Temple and Lehmann bounds for a sum of inverse powers in the g wave

In the continuum in three dimensions, H = −∇² + V(r) (ħ = 1, mass ½), with V(r) = −6/r + 6/r³. Bound the lowest level E with ℓ = 4, using N-term polynomials in r times r⁵ e^(−0.6r) or in r² times r⁵ e^(−0.03r²) as reduced radial functions. Errors are relative to the binding energy.

Bounds are rounded outwards (lower ones down, upper ones up), and Temple's parameter ρ is rounded down. Errors and the gap come from the printed numbers.

Temple's bound, E ≥ ⟨H⟩ − σ²/(ρ − ⟨H⟩) with σ² = ⟨H²⟩ − ⟨H⟩², follows from (H − E)(H − ρ) ≥ 0. It needs a ρ above ⟨H⟩ and no higher than the rest of this sector's spectrum. Interval arithmetic shows V ≥ −0.00654 − 5.88/r. That Coulomb potential, a constant plus −b/r with b = 5.88, adds −b²/(2n + 10)² to that constant for n nodes. It therefore has its second level at −0.00654 − (5.88/12)² ≈ −0.24664, so take ρ = −0.247. For reference, node counting gives −0.346887822 < E < −0.346887821. The tables give the N-term Ritz upper bound, that state's variance and Temple bound, and Lehmann's lower bound. Brackets give errors from the middle of the node count's interval.

For u = r⁵ e^(−0.6r), Hu/u = 6/r³ − 0.36. ⟨1/r³⟩ = 3/1250 = 0.0024, so ⟨H⟩ ≈ −0.345600. The square is 36/r⁶ − 4.32/r³ + 0.1296, so ⟨H²⟩ ≈ 0.00071095 − 0.01036800 + 0.12960000 ≈ 0.11994295 and σ² ≈ 0.00050359. Temple subtracts 0.00050359/0.098600 ≈ 0.005107.
With u normalized and ru added, the matrices of 1, H and H² are S ≈ [[1, 9.16667], [9.16667, 91.6667]], H ≈ [[−0.3456, −3.204], [−3.204, −31.28]] and G ≈ [[0.119943, 1.11444], [1.11444, 10.7588]]. From the unrounded entries, Ritz's equation is λ² + 0.552436364λ + 0.0713129891 ≈ 0. Lehmann's bound, the best Temple bound in the span, is the root below ρ of det(G − ρH − λ(H − ρS)), here λ² + 0.30090967λ − 0.016101181 ≈ 0.
N | Ritz | its σ² | its Temple bound | Lehmann
1 | −0.3456 (0.37%) | 0.000504 | −0.3508 (1.1%) | −0.3508 (1.1%)
2 | −0.34681205 (0.022%) | 0.00008963 | −0.34772 (0.24%) | −0.34728 (0.11%)
3 | −0.346865 (0.0066%) | 0.0000416 | −0.34729 (0.12%) | −0.34713 (0.070%)
4 | −0.3468804 (0.0021%) | 0.0000197 | −0.34708 (0.055%) | −0.34700 (0.032%)
6 | −0.3468867 (0.00032%) | 5.22×10⁻⁶ | −0.346939 (0.015%) | −0.346920 (0.0093%)
8 | −0.34688759 (0.000067%) | 1.62×10⁻⁶ | −0.346904 (0.0047%) | −0.3468974 (0.0028%)
At N = 8 (80 ms), the Ritz state's innermost 1% of probability carries 96% of σ², and its outermost 1% carries under 1%. The node count's ρ = −0.243 would take Lehmann's bound to −0.3468969 (0.0026%).

For u = r⁵ e^(−0.03r²), Hu/u = 6/r³ − 6/r + 0.66 − 0.0036r². ⟨1/r³⟩ = 16√6/(13125√π) ≈ 0.00168470, ⟨1/r⟩ = 128√6/(1575√π) ≈ 0.112313 and ⟨r²⟩ = 275/3 ≈ 91.6667, so ⟨H⟩ ≈ −0.333770. The square is 36/r⁶ − 72/r⁴ + 7.92/r³ + 36/r² − 7.9632/r + 0.4356 + 0.0432r − 0.004752r² + 0.00001296r⁴, so ⟨H²⟩ ≈ 0.000197 − 0.016457 + 0.013343 + 0.480000 − 0.894371 + 0.435600 + 0.404327 − 0.435600 + 0.128700 ≈ 0.115739 and σ² ≈ 0.004337. Temple subtracts 0.004337/0.08677 ≈ 0.04998.
Adding r²u gives S ≈ [[1, 91.6667], [91.6667, 9930.56]], H ≈ [[−0.33377, −30.7326], [−30.7326, −3107.41]] and G ≈ [[0.115739, 10.6341], [10.6341, 1045.4]]. From the unrounded entries, Ritz's equation is λ² + 0.515531λ + 0.0606540 ≈ 0. Lehmann's is λ² + 0.385103λ + 0.000959769 ≈ 0.
N | Ritz | its σ² | its Temple bound | Lehmann
1 | −0.333 (4.0%) | 0.00434 | −0.384 (11%) | −0.384 (11%)
2 | −0.3338 (3.8%) | 0.004274 | −0.384 (11%) | −0.383 (10%)
3 | −0.3444 (0.72%) | 0.00165 | −0.362 (4.4%) | −0.358 (3.2%)
4 | −0.3445 (0.69%) | 0.00160 | −0.361 (4.1%) | −0.358 (3.2%)
6 | −0.34628 (0.18%) | 0.000684 | −0.3532 (1.8%) | −0.3513 (1.3%)
8 | −0.34669 (0.057%) | 0.000315 | −0.3499 (0.87%) | −0.3491 (0.64%)
At N = 8 (90 ms), the Ritz state's innermost 1% of probability carries 56% of σ², and its outermost 1% carries 5%.

With ρ = −0.247, the tables give at best −0.3468974 ≤ E ≤ −0.34688759, a gap of 0.0028%.